Free energy of the spin-½ transverse-field Ising antiferromagnet on the edge-decorated triangular lattice at T = 2

The infinite edge-decorated triangular lattice has sites A, B, C and D in each cell (x,y). The bonds are A–B, A–B(−1,0), B–C, B–C(1,−1), B–D, B–D(0,−1) and their translates, where a bare letter means cell 0. Each site has Pauli matrices X, Y, Z, and H is the sum of XᵢXⱼ over bonds and −4 Zᵢ over sites. Bound f = −T ln tr e^(−H/T) per site.

Bounds are rounded outwards (lower ones down, upper ones up). Gaps and their scale Δ come from the printed numbers, and Δ is rounded up.

Cover the lattice with copies of a tile of N sites. The product of their Gibbs states gives Nf ≤ −T ln tr e^(−H_tile/T) + ⟨cut bonds⟩ (Gibbs–Bogoliubov). For a lower bound, put bonds related by H's symmetries in one class, and divide each coupling in the tile by the share of its class that the tiles keep. H is then the mean of that tiling's symmetric images, and as f is concave in H, Nf is at least the scaled tile's free energy.

The tile 1 = A, 2 = B, 3 = C, 4 = D has these levels.
even number of ↓: the characteristic polynomial has the factor E⁴ − 266E² + 1033, and the levels are −16.188, −1.985, −1 (×2), 1 (×2), 1.985, 16.188
odd number of ↓: −√97, −√65 (×2), −√41, √41, √65 (×2), √97
With them unrounded, the trace is e^(8.09410) + e^(4.9244) + 2e^(4.0311) + e^(3.202) + e^(0.99) + … ≈ 3558, and the cut bonds average zero, so f ≤ −4.0884. Scaling 1–2, 2–3, 2–4 by 2 makes the trace e^(8.38013) + e^(5.9517) + 2e^(4.123) + e^(2.56) + e^(1.94) + … ≈ 4894, so f ≥ −4.2479.

These are the bounds from the most compact tiles found, with times that leave out that search.
N | bonds kept | f ≥ | f ≤ | time
4 | 3 of 6 | −4.2479 | −4.0884 | <0.01 s
8 | 7 of 12 | −4.2193 | −4.0973 | 0.02 s

Now order the sites by y, then x, then letter. Give each a shield, a few earlier sites, and let h be its bonds to earlier sites plus its field. By strong subadditivity, f is at least the mean over sites of ⟨h⟩ − T[S(site and shield) − S(shield)]. Each term alone is at least −T ln λmax(R), where R is e^(−h/T) traced over the site.
A has the earlier neighbour B(−1,0), and R = 7.985. Its shield then grows by C(1,−1), D(0,−1), D(−1,0).
B has the earlier neighbours A, C(1,−1), D(0,−1), and R has eigenvalues 7.985 (×6), 12.26 (×2). Its shield then grows by D(−1,0).
C has the earlier neighbour B, and R = 7.985. Its shield then grows by D(−1,0), C(−1,0), D(−2,0).
D has the earlier neighbour B, and R = 7.985. Its shield then grows by C, D(−1,0), C(2,−1).
So −(1/2) ln(7.985 × 12.26 × 7.985 × 7.985) gives f ≥ −4.37. The Markov entropy decomposition instead minimizes that mean over density matrices that agree wherever their images under H's symmetries overlap, with shields grown to k sites. Its gap to the best tiling's f ≤ −4.0973 is given relative to Δ = 2.77, the most that the best lower bound lets f lie below −T ln 2.
k | unknown averages | f ≥ | gap/Δ | time
1 | 41 | −4.1723 | 2.7% | 0.1 s
2 | 61 | −4.1570 | 2.2% | 0.1 s
3 | 153 | −4.1543 | 2.1% | 0.2 s
4 | 770 | −4.1506 | 1.9% | 2 s

These are some uncertified averages in the density matrices that attain those bounds, with a dash where none of them holds the sites.
average | k = 1 | k = 2 | k = 4
⟨XX⟩ on A, B | −0.200 | −0.181 | −0.166
⟨Z⟩ on A | 0.925 | 0.937 | 0.938
⟨Z⟩ on B | 0.884 | 0.887 | 0.896
⟨XX⟩ on A, C(1,−1) | 0.203 | 0.087 | 0.058
⟨XX⟩ on B(−1,0), C(1,−1) | – | −0.241 | −0.120
⟨XX⟩ on A, D(0,−1) | 0.203 | 0.076 | 0.043
⟨XX⟩ on B, D(−1,0) | – | −0.218 | −0.052

For comparison, the high-temperature series −T ln 2 − (35/4)T⁻¹ + (707/24)T⁻³ is no bound. It is set beside the bounds on f here.
T | k = 3 ≥ | tiles ≤ | series
8 | −6.589 | −6.552 | −6.581
4 | −4.625 | −4.572 | −4.500
2 | −4.155 | −4.097 | −2.079
1 | −4.124 | −4.055 | 20.015
1/2 | −4.146 | −4.055 | 217.820